Building a superpotential for a sum of two powers, one function at a time

In the continuum in three dimensions, H = −∇² + V(r) (ħ = 1, mass ½), with V(r) = r + √r. Bound the lowest level E with ℓ = 0 and with ℓ = 1 by factorizing H. Errors are relative to the kinetic energy.

Bounds are rounded outwards (lower ones down, upper ones up). Errors come from the printed numbers, unless stated otherwise.

For ℓ = 0 and any φ(r), let A = d/dr − 1/r + φ. On reduced radial functions H = A†A + L, where L = V + φ′ + 2φ/r − φ², so E ≥ inf L (Barta), as A†A ≥ 0. If the solution of Au = 0 has a finite norm and energy, it gives the upper bound ⟨L⟩. Maximizing inf L is a convex problem. Of 33 candidate terms, each step adds the one that does best and can be rounded and proved in interval arithmetic, with near ties going to the shorter formula. A few of the others, picked by rank, are compared with it, using unrounded and uncertified optima. The tables give each step's bounds, L at a few radii, and the time to round and prove the lower bound. Errors are measured from the middle of the node count's interval.

1. Alone, √r leaves an error of 16%. Using r/√(1 + r²) instead would make it 1.6 times as large, and using √(0.5 + r) instead would make it 1.7 times as large. With φ = 0.85√r, L = 2.125/√r + √r + 0.2775r ≥ 3.364, tightest at r ≈ 1.3. Here u = r exp(−17r^(3/2)/30).
2. Adding r/(25 + r²) removes 88% of the error. That gain would be 98% as large with r e^(−0.04r²), under 1% with a constant and under 1% with 1/r. With φ = 0.37√r + 10.47r/(25 + r²), L = 0.925/√r + √r + 0.8631r + 31.41/(25 + r²) − 7.7478r^(3/2)/(25 + r²) − 130.5609r²/(25 + r²)² ≥ 3.5, tightest at r ≈ 0.78 and 2.1. Here u = r (25 + r²)^(−5.235) exp(−37r^(3/2)/150).
3. Adding r e^(−r²) removes 50% of the error. That gain would be 91% as large with r/(1 + r²), under 1% with 1/(1 + r) and under 1% with 1/r. With φ = 0.17√r + 14.516r/(25 + r²) + 0.096r e^(−r²), L = 0.425/√r + √r + 0.9711r + 43.548/(25 + r²) − 4.93544r^(3/2)/(25 + r²) − 239.746256r²/(25 + r²)² + 0.288e^(−r²) − 0.03264r^(3/2) e^(−r²) − 0.192r²e^(−r²) − 2.787072r²e^(−r²)/(25 + r²) − 0.009216r²e^(−2r²) ≥ 3.509, tightest at r ≈ 0.42, 0.96 and 2.4.

A validated node count gives 3.517938 < E < 3.517939, with a kinetic energy near 0.981.
step | lower | error | upper | error | L(0.2) | L(0.75) | L(1.3) | L(2) | L(3) | time
1 | 3.364 | 16% | 3.5262 | 0.84% | 5.254 | 3.528 | 3.365 | 3.472 | 3.791 | 9 ms
2 | 3.5 | 1.8% | 3.51831 | 0.038% | 3.907 | 3.501 | 3.510 | 3.501 | 3.579 | 20 ms
3 | 3.509 | 0.91% | 3.51815 | 0.022% | 3.5599 | 3.5108 | 3.5154 | 3.5194 | 3.5504 | 50 ms

Refitting without one term multiplies the final unrounded error by 12 (√r), 6.3 (r/(25 + r²)) and 2.0 (r e^(−r²)). At step 2 the dual optimum (uncertified), the lowest-energy distribution that these terms can't rule out, puts probabilities 0.543 and 0.457 at r ≈ 0.795 and 2.08. Its ⟨r⟩ ≈ 1.38 and ⟨V⟩ ≈ 2.53 compare with the true 1.39 and 2.54.

For ℓ = 1, L = V + φ′ + 4φ/r − φ².

1. Alone, √r leaves an error of 9.4%. Using r e^(−0.2r) instead would make it 1.4 times as large, and using √(0.5 + r) instead would make it 1.5 times as large. With φ = 0.8√r, L = 3.6/√r + √r + 0.36r ≥ 4.67, tightest at r ≈ 1.8. Here u = r² exp(−8r^(3/2)/15).
2. Adding r/√(25 + r²) removes 94% of the error. That gain would be 97% as large with r/(1 + r²). With φ = 0.36√r + 1.716r/√(25 + r²), L = 1.62/√r + √r + 0.8704r + 8.58/√(25 + r²) − 1.23552r^(3/2)/√(25 + r²) − 2.944656r²/(25 + r²) − 1.716r²/(25 + r²)^(3/2) ≥ 4.791, tightest at r ≈ 1.4 and 2.8. Here u = r² exp(−0.24r^(3/2) − 1.716√(25 + r²)).
3. Adding r e^(−r) removes 53% of the error. That gain would be 84% as large with r/(0.25 + r²). With φ = 0.004√r + 2.808r/√(25 + r²) + 0.351r e^(−r), L = 0.018/√r + √r + 0.999984r + 14.04/√(25 + r²) − 0.022464r^(3/2)/√(25 + r²) − 7.884864r²/(25 + r²) − 2.808r²/(25 + r²)^(3/2) + 1.755e^(−r) − 0.351r e^(−r) − 0.002808r^(3/2) e^(−r) − 1.971216r²e^(−r)/√(25 + r²) − 0.123201r²e^(−2r) ≥ 4.7948, tightest at r ≈ 1.4 and 2.8.

A validated node count gives 4.7981084 < E < 4.7981085, with a kinetic energy near 1.37.
step | lower | error | upper | error | L(0.6) | L(1.3) | L(2) | L(2.8) | L(4) | time
1 | 4.67 | 9.4% | 4.8063 | 0.60% | 5.64 | 4.77 | 4.68 | 4.83 | 5.24 | 7 ms
2 | 4.791 | 0.52% | 4.798187 | 0.0057% | 4.931 | 4.7913 | 4.7948 | 4.7912 | 4.8342 | 30 ms
3 | 4.7948 | 0.24% | 4.798149 | 0.0030% | 4.8201 | 4.7951 | 4.7970 | 4.7949 | 4.8405 | 90 ms

At step 3 the dual optimum (uncertified), the lowest-energy distribution that these terms can't rule out, puts probabilities 0.0003, 0.5308 and 0.4689 at r ≈ 0.0219, 1.38 and 2.77. Its ⟨r⟩ ≈ 2.03 and ⟨V⟩ ≈ 3.44 compare with the true 2.03 and 3.43.

These factorizations alone put the excitation energy between 1.276 and 1.290.